Glauber dynamics of a lattice gas on the stack of honeycomb layers

Every site of the stack of honeycomb layers (each site has 3 in-plane bonds and 2 interlayer bonds) has a particle (●) or none (○). A configuration's weight has a factor 1/4 per in-plane bond with both ends occupied, 1/2 per interlayer bond with both ends occupied and 1/4 per particle. At rate 1 each site is redrawn given the rest. Bound the generator's least nonzero decay rate Δ, for all large periodic systems whose sides are multiples of 6 cells.

All bounds and ranges are rounded outwards (lower limits down, upper ones up). The percentage width comes from the printed bounds.

Dobrushin's bound. A one-site difference between two coupled copies heals at rate 1. It spreads to a neighbour no faster than its influence, the total variation by which it changes that neighbour's law. So Δ ≥ 1 − Σ influence. Throughout, outside neighbours are treated as independent, even if shared or adjacent, which only adds cases. A site's law, as one neighbour (the partner) changes, with one row for each value of its odds:
other neighbours | odds ●:○ without the partner | P(●) if the partner is ●, ○ | influence (decimals rounded up)
in-plane bond:
in-plane ●●, interlayer ●● | 1:256 | 1/1025, 1/257 | 0.0030
in-plane ●●, interlayer ●○ | 1:128 | 1/513, 1/129 | 128/22059
in-plane ●●, interlayer ○○ | 1:64 | 1/257, 1/65 | 192/16705
in-plane ●○, interlayer ●○ | 1:32 | 1/129, 1/33 | 32/1419
in-plane ●○, interlayer ○○ | 1:16 | 1/65, 1/17 | 48/1105
in-plane ○○, interlayer ●○ | 1:8 | 1/33, 1/9 | 8/99
in-plane ○○, interlayer ○○ | 1:4 | 1/17, 1/5 | 12/85
interlayer bond:
in-plane ●●●, interlayer ● | 1:512 | 1/1025, 1/513 | 0.00098
in-plane ●●●, interlayer ○ | 1:256 | 1/513, 1/257 | 0.0020
in-plane ●●○, interlayer ● | 1:128 | 1/257, 1/129 | 128/33153
in-plane ●●○, interlayer ○ | 1:64 | 1/129, 1/65 | 64/8385
in-plane ●○○, interlayer ● | 1:32 | 1/65, 1/33 | 32/2145
in-plane ●○○, interlayer ○ | 1:16 | 1/33, 1/17 | 16/561
in-plane ○○○, interlayer ● | 1:8 | 1/17, 1/9 | 8/153
in-plane ○○○, interlayer ○ | 1:4 | 1/9, 1/5 | 4/45
Here 1 − (3·12/85 + 2·4/45) gives Δ ≥ 61/153.

Pairs. Minus the generator is a sum H of projectors hₓ = 1 − (conditional average over site x), which commute unless adjacent, so H² ≥ H + Σ{h,h′} over bonds. Also {h,h′} ≥ −c(h + h′), with c the two sites' maximal correlation given the rest. The largest distinct values:
bond | their odds without each other | joint weights | c²
in-plane | 1:4, 1:4 | [[1,16], [16,64]] | 192²/(17·80·17·80) = 144/7225
interlayer | 1:4, 1:4 | [[1,8], [8,32]] | 32²/(9·40·9·40) = 16/2025
So the largest c on each bond equals the largest influence, and this gains nothing on Dobrushin.

The coefficient of h may depend on the other sites, which h leaves alone. An exact check shows {h,h′} + ah + a′h′ ≥ 0 with these a, listed by the site's odds without its partner, for partner ●, ○:
interlayer bond: 1:512 → 0.36, 0.03; 1:256 → 0.02, 0.01; 1:128 → 0.08, 0.01; 1:64 → 0.03, 0.01; 1:32 → 0.13, 0.02; 1:16 → 0.11, 0.03; 1:8 → 0.2, 0.05; 1:4 → 0.25, 0.07
in-plane bond: 1:256 → −0.15, 0.02; 1:128 → 0.16, 0.01; 1:64 → 0.17, 0.02; 1:32 → 0.24, 0.03; 1:16 → 0.24, 0.05; 1:8 → 0.35, 0.08; 1:4 → 0.38, 0.13
Over its bonds, a site's a add up, for example, to 2·0.36 − 3·0.15 = 0.27 amid in-plane ●●●, interlayer ●●; 2·0.01 + 0.02 + 2·0.24 = 0.52 amid in-plane ●●○, interlayer ○○; 0.02 + 0.11 + 2·0.03 + 0.35 = 0.54 amid in-plane ●○○, interlayer ●○; 2·0.03 + 2·0.05 + 0.38 = 0.54 amid in-plane ●○○, interlayer ○○; 2·0.2 + 3·0.05 = 0.55 amid in-plane ○○○, interlayer ●●; 0.05 + 0.25 + 3·0.08 = 0.54 amid in-plane ○○○, interlayer ●○; 2·0.07 + 3·0.13 = 0.53 amid in-plane ○○○, interlayer ○○. The largest possible sum is 0.55, so Δ ≥ 0.45.

Clusters. A semidefinite program shares the products in H² among the bonds and the connected sets of k sites, so that each set's Σb{h,h′} + Σah is ≥ 0 for every boundary. Then Δ ≥ 1 − Σa, summed over the sets that contain a site.
k | shapes | boundary cases | Δ ≥ (each a constant) | Δ ≥ (each a depends on the neighbours) | unknowns in the latter | seconds
2 | 2 | 64 | 0.398 | 0.493 | 30 | 0.08
3 | 3 | 684 | 0.437 | 0.512 | 148 | 2
Without the positive products of non-neighbours, k = 3 gives 0.496.

Upper bound. Δ ≤ ⟨H²⟩/⟨H⟩ for any test function. Take Σεₓuₓ, with u = 1, 0 on ●, ○ and ε alternating in sign. With dₓ = hₓuₓ, the ratio is 1 + 2Σ_bonds Re(ε*ε′)⟨dd′⟩/Σ_sites |ε|²⟨d²⟩. Each average lies between its extremes over all boundary conditions of a surrounding patch:
patch | ⟨d²⟩ | ⟨dd′⟩ in-plane | ⟨dd′⟩ interlayer | Δ ≤
10 sites (0.03 s) | 0.093 to 0.156 | 0.0089 to 0.0197 | 0.0054 to 0.0129 | 0.760
14 sites (0.05 s) | 0.093 to 0.139 | 0.0089 to 0.0184 | 0.0054 to 0.0124 | 0.731
20 sites (1 s) | 0.093 to 0.116 | 0.009 to 0.0161 | 0.0054 to 0.0103 | 0.675
Per cell, the last is 1 + (−6·0.009 − 4·0.0054)/(2·0.116). So 0.512 ≤ Δ ≤ 0.675, a width of 24% of the upper bound.